Critical couplings of the tail (r − 1)²/r⁸ outside a hard core, from Birman–Schwinger traces

In the continuum in three dimensions, H = −∇² − g v(r) (ħ = 1, mass ½), with v(r) = (r − 1)²/r⁸ outside a hard core at r = 1, where the wavefunction vanishes. Bound states with ℓ = 0 appear at couplings g₁ < g₂ < …. Bound the first two from the sums Tₙ = Σⱼ gⱼ⁻ⁿ, then repeat for ℓ = 1 and for ℓ = 2.

Bounds are rounded outwards (lower ones down, upper ones up). Percentages come from the printed numbers.

At zero energy the decaying radial function is f/r, with f″ = −g v f and f(∞) = 1. It fits the core when the Jost function D(g) = f(1) vanishes. In f = Σ(−g)ⁿfₙ, with f₀ = 1, the step from v fₙ to fₙ₊₁ turns r^(−p) into r^(2−p)/((p − 2)(p − 1)). With D = Σ(−g)ⁿdₙ:

v f₀ = 1/r⁶ − 2/r⁷ + 1/r⁸
f₁ = 1/(20r⁴) − 1/(15r⁵) + 1/(42r⁶)
d₁ = 1/20 − 1/15 + 1/42 = 1/140 ≈ 0.007142857
v f₁ = 1/(20r¹⁰) − 1/(6r¹¹) + 29/(140r¹²) − 4/(35r¹³) + 1/(42r¹⁴)
f₂ = 1/(1440r⁸) − 1/(540r⁹) + 29/(15400r¹⁰) − 1/(1155r¹¹) + 1/(6552r¹²)
d₂ = 1/1440 − 1/540 + 29/15400 − 1/1155 + 1/6552 = 271/21621600 ≈ 0.00001253376
d₃ = 9511/977728752000, d₄ ≈ 4.237877×10⁻¹², d₅ ≈ 1.180282×10⁻¹⁵

Decimals are shown rounded, and later steps use unrounded values. D is the determinant Π(1 − g/gⱼ) of a positive kernel, so T₁ = d₁, T₂ = d₁T₁ − 2d₂, and so on by Newton's identities:

T₂ = 1/19600 − 271/10810800 = 491/18918900 ≈ 0.000025952883
T₃ = 491/2648646000 − 271/3027024000 + 9511/325909584000 = 4457/35646360750 ≈ 1.2503380×10⁻⁷
T₄ ≈ 8.9309858×10⁻¹⁰ − 3.2528727×10⁻¹⁰ + 6.9483192×10⁻¹¹ − 1.6951508×10⁻¹¹ ≈ 6.2034299×10⁻¹⁰
T₅ ≈ 3.0919687×10⁻¹²

Positivity means Tₙ^(−1/n) < g₁ < Tₙ₋₁/Tₙ. By Bonferroni's inequalities, the first zero of D cut off at order n is a lower bound for odd n and an upper one for even n. A validated node count gives 200.43419 < g₁ < 200.43420, and brackets give each printed bound's relative error, from the middle of that interval.

n | Tₙ^(−1/n) | Tₙ₋₁/Tₙ | zero at order n
1 | 140 (30%) | none | 140 (30%)
2 | 196.2 (2.1%) | 276 (38%) | 248 (24%)
3 | 199.98 (0.23%) | 207.6 (3.6%) | 198.4 (1.0%)
4 | 200.374 (0.030%) | 201.6 (0.58%) | 200.56 (0.063%)
5 | 200.4255 (0.0043%) | 200.64 (0.10%) | 200.4296 (0.0023%)

Four traces also define a 2×2 Ritz problem, (T₁ − gT₂)(T₃ − gT₄) = (T₂ − gT₃)², or g² − 2543.840g + 470889.6 = 0. Its roots G₁ ≈ 200.9901 and G₂ ≈ 2342.8 give g₁ ≤ 201.00, 2.1 times closer than T₃/T₄, and g₂ ≤ 2343. Taking G₂⁻⁴ ≈ 3.32×10⁻¹⁴ out of T₄ raises that trace's bound from 200.3743 to g₁ ≥ 200.3769, which removes 4.3% of its error. Taking G₁⁻² ≈ 0.000024754 out of T₂ gives g₂ ≥ 913, which is 16% below the node count's g₂ ≈ 1085.6.

For ℓ = 1, the divisor is (p − 2)(p + 1):
v f₀ = 1/r⁶ − 2/r⁷ + 1/r⁸
f₁ = 1/(28r⁴) − 1/(20r⁵) + 1/(54r⁶)
d₁ = 1/28 − 1/20 + 1/54 = 4/945 ≈ 0.004232804
v f₁ = 1/(28r¹⁰) − 17/(140r¹¹) + 583/(3780r¹²) − 47/(540r¹³) + 1/(54r¹⁴)
f₂ = 1/(2464r⁸) − 17/(15120r⁹) + 583/(491400r¹⁰) − 47/(83160r¹¹) + 1/(9720r¹²)
d₂ = 1/2464 − 17/15120 + 583/491400 − 47/83160 + 1/9720 = 1093/194594400 ≈ 5.616811×10⁻⁶
d₃ ≈ 3.610316×10⁻⁹, d₄ ≈ 1.365417×10⁻¹²
T₂ = 16/893025 − 1093/97297200 = 2731/408648240 ≈ 6.683009×10⁻⁶
T₃ = 2731/96543146700 − 1093/45972927000 + 107221/9899503614000 ≈ 1.534396×10⁻⁸
T₄ ≈ 6.494796×10⁻¹¹ − 3.753720×10⁻¹¹ + 1.528176×10⁻¹¹ − 5.461669×10⁻¹² ≈ 3.723085×10⁻¹¹
Then g² − 4115.012g + 1516419 = 0, so 404.84 ≤ g₁ ≤ 409.3 and, from T₂, 1186 ≤ g₂ ≤ 3706.

For ℓ = 2, the divisor is (p − 2)(p + 3):
v f₀ = 1/r⁶ − 2/r⁷ + 1/r⁸
f₁ = 1/(36r⁴) − 1/(25r⁵) + 1/(66r⁶)
d₁ = 1/36 − 1/25 + 1/66 = 29/9900 ≈ 0.002929293
v f₁ = 1/(36r¹⁰) − 43/(450r¹¹) + 1217/(9900r¹²) − 58/(825r¹³) + 1/(66r¹⁴)
f₂ = 1/(3744r⁸) − 43/(56700r⁹) + 1217/(1485000r¹⁰) − 29/(72600r¹¹) + 1/(13464r¹²)
d₂ = 1/3744 − 43/56700 + 1217/1485000 − 29/72600 + 1/13464 ≈ 3.068309×10⁻⁶
d₃ ≈ 1.660801×10⁻⁹, d₄ ≈ 5.493736×10⁻¹³
T₂ = 841/98010000 − 930443/151621470000 = 5147/2105853750 ≈ 2.444139×10⁻⁶
T₃ ≈ 7.1596001×10⁻⁹ − 8.9879755×10⁻⁹ + 4.9824025×10⁻⁹ ≈ 3.154027×10⁻⁹
T₄ ≈ 9.239070×10⁻¹² − 7.499374×10⁻¹² + 4.864972×10⁻¹² − 2.197495×10⁻¹² ≈ 4.407173×10⁻¹²
Then g² − 6313.011g + 3963373 = 0, so 690.2 ≤ g₁ ≤ 707 and, from T₂, 1501 ≤ g₂ ≤ 5607.

In these two cases node counts give g₁ ≈ 405.41 and 692.88, and g₂ ≈ 1493.5 and 1989.5, so g₂/g₁ goes from 5.42 to 3.68 and 2.87. Bargmann's 1/T₁ now falls short of g₁ by 42% and 51%, and T₂^(−1/2) by 4.6% and 7.7%. Since 707 < 913, the first ℓ = 2 level binds before the second ℓ = 0 level.